A lower bound from overlapping impurity models for a 12-site piece of the triangular lattice in the Hubbard model

The sites, with one orbital each, lie on a triangular grid:

 1   2
   3   4   5   6
         7       8
           9  10  11  12

The 16 nearest-neighbour bonds are 1–2–3–4–5–6, 9–10–11–12, 1–3, 2–4, 4–7, 5–7, 6–8, 7–9, 8–10 and 8–11. The Hamiltonian is H = −t Σ hᵢⱼ + U Σ nᵢ↑nᵢ↓, where hᵢⱼ = Σσ (c†ᵢσ cⱼσ + h.c.) hops along a bond. Here t = 1 and U = 1, so energies are in units of t.

We bound E₀, the lowest energy of this finite lattice model with 12 electrons, by writing H as small impurity models plus free electrons.

Bounds are rounded outwards (lower ones down, upper ones up). Gaps and their percentages come from the printed numbers.

The one-electron levels are −2.944, −2.441, −1.709, −1, −0.538, 0.229, 0.842, 1 (twice), 1.610, 1.952 and 2, so 12 free electrons close a shell below a gap of 0.613. The best determinant found gives −13.674 and a Lanczos vector of spin 0 over 853,776 determinants gives E₀ ≤ −13.850. The difference, 0.176, serves as the correlation energy.

Let P be the spin-summed density matrix of free electrons at a temperature τ. For τ = 0.3, the best of seven tried for single sites, the chemical potential is 0.38 and the occupations, each rounded from its full value, are over 1.99 (×3), 1.98, 1.91, 1.25, 0.36, 0.23 (×2), 0.03 and 0.01 (×2). In P, site i is tied to just one other orbital, its bath fᵢ ∝ Σ Pᵢⱼcⱼ over j ≠ i. Since n↑n↓ = 0.5(n − 1)² + 0.5(n − 1), we take from H, for each site, the two-orbital piece 0.5(nᵢ − 1)² − vΣσ(c†ᵢσfᵢσ + h.c.) + a(nᵢ − 1) + b(Σσ f†ᵢσfᵢσ − 1), with fᵢ normalized. What remains has no interaction, and the lowest energies of all the parts add up to a lower bound, although the fᵢ overlap. A piece's lowest energy is taken over all electron numbers. Below, fᵢ is row i of 100P, rounded and without its smallest entries, for the first of the equivalent sites; v, a and b are tuned; and the slack is the piece's mean in the symmetry-averaged trial state less its bound.

sites | fᵢ ∝ | v | a | b | energy ≥ | slack
1 | 48c₂ + 48c₃ − 19c₄ + 12c₆ + 12c₉ − 9c₅ − 9c₇ − 5c₁₁ + 3c₁₂ | 0.31 | −0.39 | −0.24 | −0.4263 | 0.030
2, 3 | 55c₃ + 48c₁ + 40c₄ − 8c₅ − 8c₇ − 5c₆ − 5c₉ + 3c₈ + 3c₁₀ − 3c₁₂ | 0.44 | −0.16 | −0.53 | −0.7138 | 0.037
4 | 43c₅ + 43c₇ + 40c₂ + 40c₃ − 19c₁ − 12c₆ − 12c₉ + 8c₁₁ − 3c₈ − 3c₁₀ | 0.35 | −0.34 | −0.31 | −0.4966 | 0.037
5, 7 | 58c₆ + 49c₇ + 43c₄ − 18c₁₀ − 9c₁ − 8c₂ − 8c₃ − 8c₉ + 7c₁₂ + 4c₈ − 4c₁₁ | 0.51 | −0.39 | −0.53 | −0.8121 | 0.030
6, 9 | 58c₅ + 57c₈ − 14c₉ + 12c₁ − 12c₄ − 11c₁₁ − 10c₁₂ − 8c₇ − 8c₁₀ − 5c₂ − 5c₃ | 0.39 | −0.5 | −0.31 | −0.5809 | 0.025
8, 10 | 57c₆ + 50c₁₀ + 42c₁₁ − 18c₇ − 18c₁₂ − 8c₉ + 4c₅ + 3c₂ + 3c₃ − 3c₄ | 0.45 | −0.23 | −0.3 | −0.6856 | 0.030
11 | 70c₁₂ + 42c₈ + 42c₁₀ − 11c₆ − 11c₉ + 8c₄ − 5c₁ − 4c₅ − 4c₇ | 0.51 | −0.13 | −0.19 | −0.8013 | 0.021
12 | 70c₁₁ − 18c₈ − 18c₁₀ − 10c₆ − 10c₉ + 7c₅ + 7c₇ + 3c₁ − 3c₂ − 3c₃ | 0.28 | −0.5 | −0.2 | −0.3974 | 0.025

The 12 pieces add up to at least −7.7064. H's one-body matrix less theirs has eigenvalues e = −1.0055, −0.7054, 0.2955, 0.6322, 0.7987, 0.8013, 0.8023, 0.8029, 0.8117, 1.2565, 1.8544 and 1.8552, and the remainder is Σ e(n − 1) over those orbitals. With 12 electrons Σ e(n − 1) is at least −6.567, so E₀ ≥ −6.567 − 7.7064 = −14.2734. The 12 pieces' slacks add up to 0.357, which is 84% of the 0.4234 between this and the upper bound. The pieces take so much hopping that the gap at the Fermi level shrinks from 0.613 to almost nothing in the remainder.

With P unrounded, τ sets how far the baths reach. A piece can also be a bond with its baths (orthogonalized to it and each other), any one-body terms and tuned shares of U. Each bound is found and verified in about 0.2 s for sites and 1.2 s for bonds, and gaps are shares of the correlation energy.

τ | neighbours' share of Σ Pᵢⱼ², i ≠ j | E₀ ≥ from 12 sites | gap | E₀ ≥ from 16 bonds | gap
0.1 | 82% | −14.324 | 269% | −13.985 | 77%
0.2 | 88% | −14.256 | 231% | −14.024 | 99%
0.3 | 91% | −14.233 | 218% | −14.037 | 106%
0.5 | 95% | −14.335 | 276% | −14.049 | 113%
0.7 | 97% | −14.404 | 315% | −14.070 | 125%
1 | 99% | −14.468 | 351% | −14.096 | 140%
2 | 99.9% | −14.545 | 395% | −14.131 | 160%

At τ = 0.1, the 22 connected triples with their baths (up to six orbitals, 46 s) give E₀ ≥ −13.892, a gap of 24%. Without baths, the bounds and gaps are −16.135 (1298%) for sites, −15.549 (965%) for bonds, −14.771 (523%) for triples and −14.341 (279%) for connected sets of four. At best, −13.892 ≤ E₀ ≤ −13.850. At other U, the best of those temperatures give:

U | best determinant | E₀ ≤ | τ | E₀ ≥ from sites | gap | τ | E₀ ≥ from bonds | gap
0.5 | −15.2353 | −15.2783 | 0.1 | −15.3988 | 280% | 0.1 | −15.3153 | 86%
2 | −10.596 | −11.303 | 0.5 | −12.427 | 159% | 0.7 | −11.831 | 75%
4 | −6.175 | −7.710 | 1 | −9.760 | 134% | 1 | −8.606 | 58%
8 | −3.214 | −4.418 | 2 | −6.683 | 188% | 2 | −5.162 | 62%